An infinite octahedral (1T) layer of GeS₂, with a cell of 6.6 bohr and model ions

The sheet has two axes of 6.6 bohr at 120°, and each cell holds Ge at (0, 0, 0) and S at ±(1/3, 2/3, 2.5), given as two fractions of those axes and a height z in bohr. The atoms are clamped model ions, with Z = 4, r_c = 0.95 for Ge, and Z = 6, r_c = 0.8 for S. They repel as point charges, and attract an electron by −Z[erf(2r/r_c + 2) + erf(2r/r_c − 2)]/2r. Electrons, N = 16 per cell, move in all of three-dimensional space with kinetic energy p²/2 and repulsion 1/r (atomic units). Bound the ground-state energy per cell, e, in the limit of large periodic supercells. Then do the same for a second geometry (sheet of corner-sharing squares), with N = 16. That sheet has two perpendicular axes of 8.5 bohr, and each cell holds Ge at (0, 0, 0) and S at (1/2, 0, 0), (0, 1/2, 0), given as two fractions of those axes and a height z in bohr.

Bounds are rounded outwards (lower ones down, upper ones up). Gaps, percentages and bounds on energy differences come from the printed numbers.

From below. Replace the repulsion by erf(r/s)/r with s = 1.5, which is smaller and has a positive Fourier transform. Its energy then lies above its tangent at any reference charge (Onsager). Neutralize each ion by Gaussian clouds ∝ exp(−r²/w²), with the charges Ge 4 (w = 2.2); S 6 (w = 1.7). The electrons become independent, and a cloud of charge q adds q erf(r/√(w² + s²))/r to its ion's potential, which makes it short-ranged:

r | 0.4 | 0.9 | 2 | 3 | 4
Ge | 1.2 | −0.33 | −0.57 | −0.15 | −0.034
S | 1.8 | −1.4 | −0.64 | −0.12 | −0.019

The constants per cell are −N/(s√π) = −6.018 for the electrons' self-energy, −16.949 for the clouds', and 1.423 from the leftover repulsions Σqq′ erfc(d/√(w² + w′² + s²))/d between sites at distance d. They come from these pairs, at unrounded d:

pair | d | number per cell | energy
Ge–S | 4.557 | 6 | 1.306
S–S | 6.286 | 3 | 0.029
Ge–Ge | 6.600 | 3 | 0.050
S–S | 6.600 | 6 | 0.032
Ge–S | 8.021 | 6 | 0.006
others | – | – | 0.0002

Neumann walls can only lower the levels, so cut space at a centred slab of thickness 15. Outside it the potential exceeds −0.0023, so nothing there lies below the Fermi level, −0.168. Each screened ion's potential is negative from the walls on, so adding its mirror images lowers the potential inside and makes it periodic. Those bands are certified with 1876 cosine and plane waves, where a Schur complement for the others costs 0.0098, and on 81 k-points, where concavity in k costs 0.040. With both allowances they sum to at least −6.130, and the occupied ones, with all but the farthest waves' part of that complement, are:

band | near k = 0 | sampled range | electrons | energy
1 | −0.770 | −0.770 to −0.698 | 2 | −1.461
2 | −0.706 | −0.706 to −0.692 | 2 | −1.392
3 | −0.377 | −0.465 to −0.377 | 2 | −0.861
4 | −0.186 | −0.343 to −0.186 | 2 | −0.626
5 | −0.186 | −0.322 to −0.186 | 2 | −0.548
6 | −0.186 | −0.291 to −0.186 | 2 | −0.476
7 | −0.186 | −0.206 to −0.177 | 2 | −0.379
8 | −0.183 | −0.184 to −0.168 | 2 | −0.347
The energies total −6.090. Concavity, the farthest waves and rounding take off another 0.040.

From above. Take Bloch orbitals that vanish on the walls (1779 waves, periodic parts frozen around each of 25 k-points). Confining the electric field to the slab can only raise its energy (Thomson), which bounds the electrostatics by an Ewald sum over mirror images, whose cores only repel. The freezing damps exchange at separation r by no more than a factor 1 − (r/15)², and what lies beyond is negative and dropped.

trial state | kinetic | ions and Hartree ≤ | exchange ≤ | e ≤ | time
unpolarized | 8.274 | −26.285 | −4.814 | −22.82 | 29 s

The lower bound depends on the clouds as follows, each with its own s. The sums list the three constants in the order above, and gaps are relative to the trial state's exchange energy.

clouds | s | constants + bands | e ≥ | gap to −22.82, over 4.814 | time
points (w = 0) | 2.2 | −4.103 − 22.568 + 0.109 − 4.228 | −30.79 | 166% | 16 s
Ge 4 (w = 2.2); S 6 (w = 1.7) | 1.5 | −6.018 − 16.949 + 1.423 − 6.130 | −27.68 | 101% | 12 s

At fixed clouds, s trades two losses, measured here in the best trial state: the dropped repulsion erfc(r/s)/r, mirror images included, and the energy of the density's fluctuations about its mean.

s | dropped repulsion | fluctuations | constants + bands | e ≥
0.68 | 0.433 | 8.83 | −13.275 − 19.093 + 0.807 − 1.635 | −33.20
1 | 0.954 | 4.92 | −9.027 − 18.363 + 0.977 − 2.661 | −29.08
1.5 | 2.19 | 2.46 | −6.018 − 16.949 + 1.423 − 6.130 | −27.68
1.9 | 3.53 | 1.58 | −4.751 − 15.733 + 1.988 − 9.812 | −28.31
2.2 | 4.71 | 1.20 | −4.103 − 14.834 + 2.560 − 12.888 | −29.27

The walls can also be moved in. The spreads are the electrons' uncertified rms z.

slab | potential outside ≥ | e ≥ (Neumann) | spread | e ≤ (Dirichlet) | spread
11 | −0.13 | −27.84 | 2.56 | −22.60 | 2.45
13 | −0.020 | −27.70 | 2.52 | −22.79 | 2.52
15 | −0.0023 | −27.68 | 2.50 | −22.82 | 2.55

So −27.68 ≤ e ≤ −22.82, a gap of 0.304 per electron. Per cell it is 101% of the trial exchange energy and 21% of the upper bound's size. Narrowing the slab to 11 costs 0.16 below and 0.22 above. At s = 1.5 the two losses make up 45.1% and 50.6% of the gap, and the band sum's allowances 1.0%, which leaves 3.3% for the rest.

The second sheet. With s = 1.5 and the clouds Ge 4 (w = 2.2); S 6 (w = 1.7), the pair terms include 1.290 from 4 Ge–S at 4.250, 0.065 from 4 S–S at 6.010 and 0.002 from 2 Ge–Ge at 8.500. In a slab of 11, the floor outside is −0.0039 and the bands fill to −0.136:

band | parity | near k = 0 | sampled range | electrons | energy
1 | even in z | −0.747 | −0.747 to −0.710 | 2 | −1.456
2 | even in z | −0.676 | −0.704 to −0.676 | 2 | −1.389
3 | even in z | −0.388 | −0.514 to −0.388 | 2 | −0.900
4 | even in z | −0.358 | −0.358 to −0.264 | 2 | −0.632
5 | even in z | −0.270 | −0.270 to −0.213 | 2 | −0.465
6 | odd in z | −0.238 | −0.238 to −0.188 | 2 | −0.427
7 | odd in z | −0.148 | −0.180 to −0.148 | 2 | −0.340
8 | even in z | −0.154 | −0.170 to −0.092 | 1.33 | −0.218
9 | even in z | −0.140 | −0.140 to −0.043 | 0.67 | −0.092
The energies total −5.919. Concavity, the farthest waves and rounding take off another 0.061.

trial state | kinetic | ions and Hartree ≤ | exchange ≤ | e ≤ | time
unpolarized | 8.165 | −26.187 | −4.732 | −22.75 | 20 s

clouds | s | constants + bands | e ≥ | gap to −22.75, over 4.732 | time
points (w = 0) | 2.2 | −4.103 − 22.568 + 0.145 − 4.230 | −30.76 | 169% | 4 s
Ge 4 (w = 2.2); S 6 (w = 1.7) | 1.5 | −6.018 − 16.949 + 1.358 − 5.980 | −27.59 | 102% | 4 s
Ge 2.2 (w = 2.1) + 1.8 (w = 2.3); S 6 (w = 1.7) | 1.5 | −6.018 − 16.959 + 1.349 − 5.962 | −27.59 | 102% | 4 s

s | dropped repulsion | fluctuations | constants + bands | e ≥
0.68 | 0.423 | 8.91 | −13.275 − 19.093 + 0.824 − 1.665 | −33.21
1 | 0.929 | 4.98 | −9.027 − 18.363 + 0.974 − 2.665 | −29.09
1.5 | 2.11 | 2.51 | −6.018 − 16.949 + 1.358 − 5.980 | −27.59
1.9 | 3.35 | 1.63 | −4.751 − 15.733 + 1.817 − 9.491 | −28.16
2.2 | 4.41 | 1.23 | −4.103 − 14.834 + 2.264 − 12.361 | −29.04

slab | potential outside ≥ | e ≥ (Neumann) | spread | e ≤ (Dirichlet) | spread
7 | −0.18 | −27.80 | some at the floor | −22.46 | 1.18
9 | −0.029 | −27.62 | 1.27 | −22.71 | 1.26
11 | −0.0039 | −27.59 | 1.26 | −22.75 | 1.30

So −27.59 ≤ e ≤ −22.75, a gap of 0.303 per electron. Per formula unit, the second energy minus the first lies between −4.77 and 4.93, though the upper bounds alone differ by 0.07.